Landau levels with both Rashba and Dresselhaus coupling

An electron in the continuum plane has H = ½π² + 0.6(σ_xπ_y − σ_yπ_x) + ½(σ_xπ_x − σ_yπ_y), with π = p + ½(−y, x) for a field B = 1, Pauli matrices σ and ħ = m = e = 1. With n the Landau index, the parity (−1)ⁿσ_z is conserved. Enclose E, the second Landau level of parity −1.

Bounds, including intermediate ones, are rounded outwards (lower ones down, upper ones up). Relative gaps and percentages come from the printed numbers.

The state (n, σ_z) has energy (n + ½). The Rashba term joins (n, ↑) to (n + 1, ↓), with the squared element 2·1·0.6²(n + 1) = 0.72(n + 1). The Dresselhaus term joins (n, ↓) to (n + 1, ↑), with ½(n + 1). The sector is a chain with energies aᵢ and bonds bᵢ from i to i + 1:
i | n, spin | aᵢ | bᵢ²
0 | 0, ↓ | 0.5 | 0.5
1 | 1, ↑ | 1.5 | 1.44
2 | 2, ↓ | 2.5 | 1.5
3 | 3, ↑ | 3.5 | 2.88
4 | 4, ↓ | 4.5 | 2.5
5 | 5, ↑ | 5.5 | 4.32
6 | 6, ↓ | 6.5 | 3.5
7 | 7, ↑ | 7.5 | 5.76
8 | 8, ↓ | 8.5 | 4.5
9 | 9, ↑ | 9.5 | 7.2
10 | 10, ↓ | 10.5 | 5.5
11 | 11, ↑ | 11.5 | 8.64

Cutting the chain gives upper bounds. For lower bounds, Cauchy–Schwarz trades each bond b of the tail for shifts −w and −b²/w of its two sites. If the tail then stays above ε, there are at most as many levels below ε as negative pivots dᵢ = aᵢ − ε − bᵢ²/dᵢ₊₁.

Keep 5 sites, with w alternating between 0.67 and 0.9 from b₄ on. Site 5 becomes 5.5 − 0.9 − 2.5/0.67 ≥ 0.868, and site 6 becomes 6.5 − 0.67 − 4.32/0.9 ≥ 1.030. Every two sites these rise by 0.51 and 0.40. At ε = 0.868:
  d₄ = 3.632 − 0.67 ≈ 2.962
  d₃ = 2.632 − 2.88/2.962 ≈ 1.659684
  d₂ = 1.632 − 1.5/1.659684 ≈ 0.728213
  d₁ = 0.632 − 1.44/0.728213 ≈ −1.3454
  d₀ = −0.368 + 0.5/1.3454 ≈ 0.0036
With one negative pivot, E ≥ 0.868. The plain cut at ε = 0.897 has
  d₄ = 3.603
  d₃ = 2.603 − 2.88/3.603 ≈ 1.80367
  d₂ = 1.603 − 1.5/1.80367 ≈ 0.77136
  d₁ = 0.603 − 1.44/0.77136 ≈ −1.2638
  d₀ = −0.397 + 0.5/1.2638 ≈ −0.0014
With two negative pivots, E ≤ 0.897.

Keep 10 sites, with w alternating between 0.8 and 0.56 from b₉ on. Site 10 becomes 10.5 − 0.56 − 7.2/0.8 ≥ 0.94000000, and site 11 becomes 11.5 − 0.8 − 5.5/0.56 ≥ 0.87857142. Every two sites these rise by 0.20 and 0.21. At ε = 0.86978133:
  d₉ = 8.63021867 − 0.8 ≈ 7.8302187
  d₈ = 7.63021867 − 4.5/7.8302187 ≈ 7.05552208
  d₇ = 6.63021867 − 5.76/7.05552208 ≈ 5.81383684
  d₆ = 5.63021867 − 3.5/5.81383684 ≈ 5.02820659
  d₅ = 4.63021867 − 4.32/5.02820659 ≈ 3.771065427
  d₄ = 3.63021867 − 2.5/3.771065427 ≈ 2.9672760485
  d₃ = 2.63021867 − 2.88/2.9672760485 ≈ 1.6596315211
  d₂ = 1.63021867 − 1.5/1.6596315211 ≈ 0.7264035876
  d₁ = 0.63021867 − 1.44/0.7264035876 ≈ −1.352150394
  d₀ = −0.36978133 + 0.5/1.352150394 ≈ 0.000000021
With one negative pivot, E ≥ 0.86978133. The plain cut at ε = 0.86978232 has
  d₉ = 8.63021768
  d₈ = 7.63021768 − 4.5/8.63022 ≈ 7.108794
  d₇ = 6.63021768 − 5.76/7.108794 ≈ 5.81995366
  d₆ = 5.63021768 − 3.5/5.81995366 ≈ 5.02883832
  d₅ = 4.63021768 − 4.32/5.02883832 ≈ 3.77117236
  d₄ = 3.63021768 − 2.5/3.77117236 ≈ 2.96729386
  d₃ = 2.63021768 − 2.88/2.96729386 ≈ 1.65963636
  d₂ = 1.63021768 − 1.5/1.65963636 ≈ 0.72640523
  d₁ = 0.63021768 − 1.44/0.72640523 ≈ −1.3521469
  d₀ = −0.36978232 + 0.5/1.3521469 ≈ −0.000000013
With two negative pivots, E ≤ 0.86978232.

In exact arithmetic, with gaps relative to the cyclotron energy 1:
sites | first w | lower | upper | relative gap | seconds
2 | 1.5 | 0.4 | 1.9 | 1.5 | 0.03
3 | 0.98 | 0.84 | 1.17 | 0.33 | 0.03
4 | 0.98 | 0.86 | 0.99 | 0.13 | 0.04
5 | 0.67 | 0.868 | 0.897 | 0.029 | 0.04
6 | 0.89 | 0.8694 | 0.8759 | 0.0065 | 0.04
8 | 0.82 | 0.86978 | 0.86990 | 1.2e-4 | 0.04
10 | 0.8 | 0.86978133 | 0.86978232 | 9.9e-7 | 0.04
12 | 0.78 | 0.8697813468 | 0.8697813518 | 5.0e-9 | 0.03

The eigenstate's weights on sites 0 to 9 are about 0.3866, 0.1057, 0.2885, 0.1571, 0.0514, 0.0090, 0.0015, 1.6e-4, 1.8e-5 and 1.4e-6 (uncertified). They give ⟨σ_z⟩ ≈ −0.456. Second-order perturbation theory from site 1 gives 1.5 + 0.5/1 − 1.44/1 ≈ 0.560, which is below the best lower bound by 31% of 1.

The first three levels of each parity:
parity | level | lower | upper
+1 | 1 | −0.13927 | −0.13926
+1 | 2 | 0.90727 | 0.90728
+1 | 3 | 1.95093 | 1.95094
−1 | 1 | −0.07380 | −0.07379
−1 | 2 | 0.86978 | 0.86979
−1 | 3 | 1.83563 | 1.83564
The ground level has parity +1, and the first gap lies between 0.06546 and 0.06548.